Eleven strictly correlated electrons in a harmonic dot

In the continuous plane, eleven electrons have the angle-averaged density ρ of oscillator orbitals of unit length. By radial nodes and angular momentum, the occupations are 2 in (0, 0), 4 in (0, 1), 2 in (1, 0) and 3 in (0, 2). Pairs at distance d repel with w = exp(−d/5)/d. V is the least mean repulsion of any plan, a joint distribution of the 11 positions with density ρ.

Bounds on V are rounded outwards (lower ones down, upper ones up), and percentages come from the printed numbers unless stated otherwise.

A first bound uses only ∫r²ρ = 2·1 + 4·2 + 2·3 + 3·3 = 25. As Σ_{i<j} d² = 11Σ|r_i|² − |Σr_i|², the mean d² of the 55 pairs is at most (1/5)·25 = 5, and since w is falling and convex in d², V is at least 55 times w at that d²: V ≥ 15.7.

Upper bounds. The mean number N(r) within r is 1, 2, … at r = 0.530, 0.782, 0.983, 1.15, 1.31, 1.45, 1.60, 1.76, 1.94, 2.20. Cut ρ into 2200 thin annuli of equal weight, deal them into 200 equally likely configurations, optimize each one's angles and rotate it at random. Placing electrons at N(r) = t, 1 + t, 2 + t, … for 0 < t < 1 gives V ≤ 22.3612, the zigzag t, 2 − t, 2 + t, 4 − t, 4 + t, … gives 22.2871, and annealing the deal gives 22.2519 (17 s).

Lower bounds. Suppose w ≥ g = u(r) + u(r′) + Σ_{l≤L} K_l(r, r′) cos lθ at all radii and mutual angles θ, where each kernel K_l is positive semidefinite. Summed over all pairs and self-pairs, its term is a sum of squared multipole moments, which average at least those of ρ (zero for l > 0). So V ≥ 10∫ρu + ½∬ρρK₀ − ½Σ∫ρK_l(r, r). A semidefinite program finds g in 20 radial splines, and interval arithmetic checks it everywhere, lowering it slightly where needed. Gaps to the best plan are relative to its repulsion:
L | unknowns | V ≥ | gap | time | g at r = r′ = 1.4
0 | 210 | 13.6522 | 39% | 5 s | 0.204
1 | 420 | 19.1011 | 14% | 6 s | 0.337 + 0.191 cos θ
2 | 630 | 21.1100 | 5.1% | 9 s | 0.419 + 0.312 cos θ + 0.097 cos 2θ
3 | 840 | 21.8918 | 1.6% | 10 s | 0.474 + 0.398 cos θ + 0.161 cos 2θ + 0.053 cos 3θ
4 | 1050 | 22.1575 | 0.42% | 9 s | 0.509 + 0.450 cos θ + 0.205 cos 2θ + 0.084 cos 3θ + 0.025 cos 4θ
6 | 1470 | 22.2290 | 0.10% | 18 s | 0.535 + 0.493 cos θ + 0.239 cos 2θ + 0.112 cos 3θ + 0.046 cos 4θ + 0.014 cos 5θ + 0.002 cos 6θ
8 | 1890 | 22.2294 | 0.10% | 27 s | 0.535 + 0.492 cos θ + 0.239 cos 2θ + 0.111 cos 3θ + 0.045 cos 4θ + 0.013 cos 5θ + 0.002 cos 6θ
Terms of g under 0.0005 in size are left out.

So 22.2294 ≤ V ≤ 22.2519. What follows is uncertified. In the best plan, multipole fluctuations account for 3% of the unrounded gap (l = 0), 13% (l = 1), 6% (l = 2), 7% (l = 3), 5% (l = 4) and 6% (l = 6). The rest is any other l, w − g on the plan's pairs, and discretization.

The bound's derivative approximates the Kantorovich potential v = δV/δρ; a trap −v would balance the repulsion. The last three columns are averages over the best plan, for an electron at r and for the count within r:
r | N(r) | ρ | v − v(2.7) | outward force | distance to nearest neighbour | count's variance
0.23 | 0.21 | 1.2 | 4.30 | 0.66 | 0.98 | 0.16
0.4 | 0.60 | 1.1 | 4.17 | 0.92 | 1.0 | 0.24
0.71 | 1.69 | 0.94 | 3.80 | 1.5 | 1.0 | 0.25
0.94 | 2.77 | 0.89 | 3.41 | 1.9 | 1.0 | 0.33
1.1 | 3.67 | 0.87 | 3.10 | 2.0 | 1.0 | 0.51
1.3 | 4.94 | 0.82 | 2.66 | 2.3 | 1.1 | 0.74
1.5 | 6.31 | 0.73 | 2.19 | 2.4 | 1.1 | 0.27
1.6 | 6.99 | 0.66 | 1.96 | 2.3 | 1.2 | 0.56
1.8 | 8.24 | 0.51 | 1.51 | 2.1 | 1.2 | 1.00
2 | 9.26 | 0.35 | 1.10 | 2.0 | 1.2 | 0.30
2.4 | 10.47 | 0.12 | 0.409 | 1.5 | 1.5 | 0.25
2.7 | 10.83 | 0.041 | 0 | 1.2 | 1.7 | 0.14

How closely the rounded series for g follow w at r = r′ = 1.4 (rounded and not yet lowered, they can slightly exceed it):
θ | w | L = 1 | L = 2 | L = 4 | L = 8
15° | 2.543 | 0.521 | 0.804 | 1.193 | 1.322
30° | 1.194 | 0.502 | 0.738 | 0.989 | 1.045
45° | 0.753 | 0.472 | 0.640 | 0.743 | 0.750
60° | 0.540 | 0.433 | 0.527 | 0.535 | 0.537
75° | 0.417 | 0.386 | 0.416 | 0.401 | 0.412
90° | 0.340 | 0.337 | 0.322 | 0.329 | 0.339
105° | 0.289 | 0.288 | 0.254 | 0.287 | 0.289
120° | 0.254 | 0.242 | 0.215 | 0.253 | 0.254
150° | 0.215 | 0.172 | 0.197 | 0.209 | 0.215
180° | 0.204 | 0.146 | 0.204 | 0.205 | 0.205

Each program's dual is a relaxed pair distribution. In any plan 11 + 2⟨Σ_{i<j} cos lθ⟩ is a mean square, but these distributions need to keep it nonnegative only for l ≤ L:
l | L = 1 | L = 2 | L = 4 | L = 8 | plan
1 | 0.5 | 0.1 | 0.2 | 0.2 | 0.2
2 | −94 | 1.7 | 0.3 | 0.3 | 0.2
3 | 40 | −83 | 4 | 2.3 | 1.1
4 | 102 | 49 | 5 | 7 | 8
5 | −31 | 18 | −43 | 1.3 | 1.6
6 | −62 | 79 | 68 | 1.9 | 1.3

Some of the plan's configurations, as radii and angles from the outermost, with their repulsion before rounding:
2.1 at 0°, 2.0 at 156°, 1.9 at 78°, 1.9 at 290°, 1.9 at 226°, 1.1 at 39°, 1.1 at 117°, 1.0 at 330°, 0.99 at 185°, 0.86 at 258°, 0.16 at 75°: repulsion 22.2
2.4 at 0°, 2.2 at 170°, 1.8 at 289°, 1.7 at 232°, 1.6 at 82°, 1.3 at 128°, 1.2 at 35°, 1.1 at 335°, 0.92 at 187°, 0.72 at 267°, 0.28 at 77°: repulsion 22.2
2.6 at 0°, 2.1 at 178°, 1.8 at 288°, 1.6 at 82°, 1.5 at 233°, 1.4 at 130°, 1.3 at 34°, 1.1 at 337°, 0.82 at 185°, 0.66 at 274°, 0.37 at 75°: repulsion 22.3
2.7 at 0°, 2.0 at 176°, 1.8 at 70°, 1.6 at 274°, 1.5 at 123°, 1.4 at 226°, 1.3 at 323°, 1.2 at 19°, 0.78 at 174°, 0.61 at 80°, 0.44 at 282°: repulsion 22.2
2.5 at 0°, 2.1 at 164°, 1.7 at 263°, 1.7 at 58°, 1.5 at 112°, 1.4 at 215°, 1.4 at 312°, 1.0 at 5°, 0.80 at 165°, 0.57 at 74°, 0.50 at 270°: repulsion 22.4